Contact forces on a line: energy bounds for ABC with masses 4 : 1 : 1

Particles on a continuous line, at zero total momentum, have H = Σpᵢ²/2mᵢ − Σgᵢⱼ δ(xᵢ − xⱼ), with ħ = 1, masses m_A = 4, m_B = 1 and m_C = 1, and couplings g_AC = 2, g_BC = 1 and g_AB = 1, 2 or 5. Bound the bottom E of the spectrum of ABC, and test its stability.

Bounds given as decimals are rounded outwards (lower ones down, upper ones up), and decimal values of ε down. Percentages come from the printed numbers.

Pairs. If the kinetic energy is shared out as Σaᵢⱼpᵢⱼ², with pᵢⱼ conjugate to xᵢ − xⱼ, each attractive pair contributes at least −g²/4a. With μ the reduced mass, the naive a = 1/(4μ) drops the pairs' overall motion, and Hall and Post's a = (mᵢ + mⱼ)/(2μΣm) does not. Their optimized version also mixes spectators' momenta into each pᵢⱼ (particles are numbered alphabetically). Percentages are gaps to the best upper bound, relative to its size.
For g_AB = 1, the attractive pairs AB, AC and BC get a = (5/16, 5/16, 1/2) and E ≥ −4/5 − 16/5 − 1/2 = −9/2 (63%), or a = (25/48, 25/48, 1/3) and E ≥ −12/25 − 48/25 − 3/4 = −63/20 (14%). With p₁₂ = (p₁ − p₂)/2 + (11/32)p₃, p₁₃ = (p₁ − p₃)/2 + (2/9)p₂ and p₂₃ = (p₂ − p₃)/2 − (7/40)p₁, the shares can be a = (0.3861, 0.5704, 0.4275), rounded down, and E ≥ −2.986 (8.2%).
For g_AB = 2, the attractive pairs AB, AC and BC get a = (5/16, 5/16, 1/2) and E ≥ −16/5 − 16/5 − 1/2 = −69/10 (63%), or a = (25/48, 25/48, 1/3) and E ≥ −48/25 − 48/25 − 3/4 ≥ −4.590 (8.5%). Optimizing gained nothing, once the mixing was rounded to simple fractions.
For g_AB = 5, the attractive pairs AB, AC and BC get a = (5/16, 5/16, 1/2) and E ≥ −20 − 16/5 − 1/2 = −237/10 (82%), or a = (25/48, 25/48, 1/3) and E ≥ −12 − 48/25 − 3/4 ≥ −14.67 (12%). With p₁₂ = (p₁ − p₂)/2 + (5/18)p₃, p₁₃ = (p₁ − p₃)/2 + (25/58)p₂ and p₂₃ = (p₂ − p₃)/2 + (5/17)p₁, the shares can be a = (0.6122, 0.4361, 0.2515), rounded down, and E ≥ −13.50 (3.5%).

Orderings. Cut space into the orderings of the particles, and split each contact's g into shares y and y′ for the two orderings that meet there. In one ordering, give the particles numbers u that step up by y from left to right. Completing the squares |∂ᵢΨ + 2mᵢuᵢΨ|², with Σmu shifted to 0, absorbs those shares and leaves the energy ε = −2[Σmu² − (Σmu)²/Σm], so E ≥ min ε. One choice is y = g/2. Another is Barta's, 2mᵢuᵢ = −∂ᵢ ln ψ for ψ = exp(−Σκᵢⱼ|xᵢ − xⱼ|) with κ = μg, and then ε is ψ's local energy. Mirror images are counted together.
For g_AB = 1, κ = 4/5 (AB), 8/5 (AC) and 1/2 (BC).
ordering | ε for y = g/2 | 2mu from ψ | its ε
ABC | −7/4 | −12/5, 3/10, 21/10 | −2.970
ACB | −53/12 | −12/5, 11/10, 13/10 | −2.170
BAC | −29/12 | −13/10, −4/5, 21/10 | −3.130
Halving is limited by ACB, where u = (0, 1, 3/2) and E ≥ −2[13/4 − (5/2)²/6] = −53/12 (60%). Barta's choice is limited by BAC, and gives E ≥ −3.130 (13%).
For g_AB = 2, κ = 8/5 (AB), 8/5 (AC) and 1/2 (BC).
ordering | ε for y = g/2 | 2mu from ψ | its ε
ABC | −53/12 | −16/5, 11/10, 21/10 | −4.090
ACB | −53/12 | −16/5, 11/10, 21/10 | −4.090
BAC | −4 | −21/10, 0, 21/10 | −4.410
Halving is limited by ABC, where u = (0, 1, 3/2) and E ≥ −2[13/4 − (5/2)²/6] = −53/12 (4.4%). Barta's choice is limited by BAC, and gives E ≥ −4.410 (4.3%).
For g_AB = 5, κ = 4 (AB), 8/5 (AC) and 1/2 (BC).
ordering | ε for y = g/2 | 2mu from ψ | its ε
ABC | −245/12 | −28/5, 7/2, 21/10 | −49/4
ACB | −53/12 | −28/5, 11/10, 9/2 | −293/20
BAC | −55/4 | −9/2, 12/5, 21/10 | −261/20
Halving is limited by ABC, where u = (0, 5/2, 3) and E ≥ −2[61/4 − (11/2)²/6] = −245/12 (57%). Barta's choice is limited by ACB, and gives E ≥ −293/20 (12%).

Best shares. Maximizing min ε, with y + y′ ≥ g at each contact, is a convex problem, whose solution is rounded here. The last column compares its multipliers with the orderings' probabilities in the best one-term trial state shown below, each rounded so that they add up to 1. For g_AB = 1:
ordering | y | ε | probability
ABC | 0.45, 0.85 | −2.765 | 0.239 / 0.224
ACB | 0.94, 0.15 | −2.770 | 0.319 / 0.345
BAC | 0.55, 1.06 | −2.766 | 0.442 / 0.431
So E ≥ −2.770, and with six decimals in y, E ≥ −2.7666 (0.29%, 0.05 s).
For g_AB = 2:
ordering | y | ε | probability
ABC | 0.972, 0.5 | −4.233 | 0.279 / 0.284
ACB | 0.972, 0.5 | −4.233 | 0.279 / 0.284
BAC | 1.028, 1.028 | −4.228 | 0.442 / 0.432
So E ≥ −4.233, and with six decimals in y, E ≥ −4.22991 (0.015%, 0.02 s).
For g_AB = 5:
ordering | y | ε | probability
ABC | 2.483, −0.603 | −13.06 | 0.351 / 0.366
ACB | 1.181, 1.603 | −13.06 | 0.191 / 0.179
BAC | 2.517, 0.819 | −13.06 | 0.458 / 0.455
So E ≥ −13.06, and with six decimals in y, E ≥ −13.0521 (0.066%, 0.02 s).

Upper bounds. The state exp(−Σ c × gap between neighbours) is continuous if each rate c depends only on the two groups that the gap separates, and an ordering then has weight Π1/c, as does its mirror image.
For g_AB = 1, ψ has c = 12/5 (A|BC), 13/10 (B|AC) and 21/10 (C|AB), and the weighted mean of its unrounded ε gives E ≤ −2.746. Rates (2.5, 1.3, 2) give −2.7523, and a sum of six such terms gives −2.7585 (0.4 s).
For g_AB = 2, ψ has c = 16/5 (A|BC), 21/10 (B|AC) and 21/10 (C|AB), and the weighted mean of its unrounded ε gives E ≤ −4.228. A sum of six such terms gives −4.22929 (0.4 s).
For g_AB = 5, ψ has c = 28/5 (A|BC), 9/2 (B|AC) and 21/10 (C|AB), and the weighted mean of its ε gives E ≤ −13.03. Rates (5.6, 4.5, 2.2) give −13.0369, and a sum of six such terms gives −13.0435 (0.4 s).

Result. The same method bounds the fragments, whose energies are the break-up thresholds. For g_AB = 1, −2.7666 ≤ E ≤ −2.7585. The thresholds obey E(AC) ≥ −8/5, E(AB) ≥ −2/5 and E(BC) ≥ −1/4, so ABC is stable by at least 1.1. For g_AB = 2, −4.22991 ≤ E ≤ −4.22929. The thresholds obey E(AB) ≥ −8/5, E(AC) ≥ −8/5 and E(BC) ≥ −1/4, so ABC is stable by at least 2.6. For g_AB = 5, −13.0521 ≤ E ≤ −13.0435. The thresholds obey E(AB) ≥ −10, E(AC) ≥ −8/5 and E(BC) ≥ −1/4, so ABC is stable by at least 3.0.